Ground-state energy in 8 dimensions of matter with the Gaussian core exp(−5r²)

Identical classical particles lie in 8 dimensions at mean density 1, with the pair energy v(r) = exp(−5r²). Bound e₀, the infimum of the energy per particle e over all periodic configurations, with any cell and any number of particles in it.

Bounds are rounded outwards (lower ones down, upper ones up). Gaps come from the printed bounds, and shares of the slack are rounded so that they add up.

Write v = s + w with s ≥ 0 and ŵ ≥ 0. This Gaussian has v̂(0) = (π/5)⁴ = 0.1559, less than v(0) = 1, so take s = v and w = 0. Poisson summation gives
e = b + ½ Σ n s(r) + ½ Σ m ŵ(k),
where n is the mean number of partners at distance r, m ≥ 0 is the Bragg intensity at |k| > 0 (1 for each reciprocal vector of a lattice), and transforms use exp(−2πik·x). Both sums are nonnegative, as in Onsager's argument, so e₀ ≥ b = [ŵ(0) − w(0)]/2 = 0.

Crystals, with the nonzero sum taken over all shells and its tail bounded:
crystal | first two r (n) | ½ Σ n s | first two k (m) | e, at most
E₈ | 1.414 (240), 2 (2160) | 0.0054502 | 1.414 (240), 2 (2160) | 0.005451
D₈ | 1.297 (112), 1.834 (1136) | 0.0125084 | 1.091 (16), 1.542 (368) | 0.012509
A₈ | 1.233 (72), 1.743 (756) | 0.018141 | 1.082 (18), 1.431 (72) | 0.018141
D₈* | 1.091 (16), 1.542 (368) | 0.022193 | 1.297 (112), 1.834 (1136) | 0.022193
A₈* | 1.082 (18), 1.431 (72) | 0.027519 | 1.233 (72), 1.743 (756) | 0.027519
ℤ⁸ | 1 (16), 1.414 (112) | 0.056516 | 1 (16), 1.414 (112) | 0.056516
Carried to more digits, the first has e ≤ 0.005450218.

The sums can't both be small. For any radial Schwartz function g, Σ n g(r) − Σ m ĝ(k) = ĝ(0) − g(0), so g ≤ s and ĝ ≥ −ŵ give Cohn and Kumar's bound e₀ ≥ b + [ĝ(0) − g(0)]/2. One shell, the same in r and k, satisfies this identity for every cubic in x = πr² times e⁻ˣ if x² − 9x + 15 = 0 and n = m = eˣ/((1/2)x − 1). The larger root is x = 6.791, so r = 1.4703 and n = 371.5. A cubic can thus gain at most (371.5/2)(2.022×10⁻⁵ + 0), which rounds up to 0.00376. With x = πr² and y = πk², the transform takes x, x², x³ times e⁻ˣ to 4 − y, 20 − 10y + y², 120 − 90y + 18y² − y³ times e⁻ʸ. So
g = (0.0131 + 0.00135x + 0.00155x² − 0.000242x³) e⁻ˣ has
ĝ = (0.02046 + 0.00493y − 0.002806y² + 0.000242y³) e⁻ʸ.
Interval arithmetic proves both inequalities for this pair, which gains 0.00368: e₀ ≥ 0.0036.

Optimized polynomials, verified in the same way. Gaps are relative to the upper bound. The shells (uncertified) are the first with a weight over 0.001 in the relaxed optimum, the cheapest n, m ≥ 0 that obey Poisson's formula to that degree. No configuration need have them.
degree | r (n) | k (m) | lower bound | gap | seconds
3 | 1.47 (372) | 1.47 (372) | 0.00375 | 31% | 0.06
7 | 1.425 (262), 2.075 (3546) | 1.425 (262), 2.075 (3546) | 0.005107 | 6.3% | 0.07
11 | 1.417 (245), 2.02 (2488) | 1.417 (245), 2.02 (2488) | 0.0053684 | 1.5% | 0.1
19 | 1.414 (240), 2.002 (2187) | 1.414 (240), 2.002 (2187) | 0.00544405 | 0.11% | 0.2
31 | 1.414 (240), 2 (2161) | 1.414 (240), 2 (2161) | 0.005449978 | 0.0044% | 0.3
So 0.005449978 ≤ e₀ ≤ 0.005450218. Cohn, Kumar, Miller, Radchenko and Viazovska proved the E₈ lattice optimal for every Gaussian, so it is the true ground state here.

On the E₈ crystal, the slack n (s − g)/2 or m (ŵ + ĝ)/2 of the last g is shared as under 0.1% at r = 1.414, 0.1% at r = 2, 0.2% at r = 2.449, under 0.1% at k = 1.414, under 0.1% at k = 2, 0.2% at k = 2.449 and 99.5% farther out.

With the g of degree 31, Σ n (s − g) is at most twice the gap of 2.40×10⁻⁷ in any configuration at least as good as the best crystal here. For r ≤ 1.15, s − g ≥ 0.00072, so a particle averages at most 0.00067 partners there, where an ideal gas has 12. For r ≤ 1.25, s − g ≥ 0.00013, so a particle averages at most 0.0037 partners there, where an ideal gas has 24. For 1.55 ≤ r ≤ 1.75, s − g ≥ 2.4×10⁻⁶, so a particle averages at most 0.20 partners there, where an ideal gas has 222.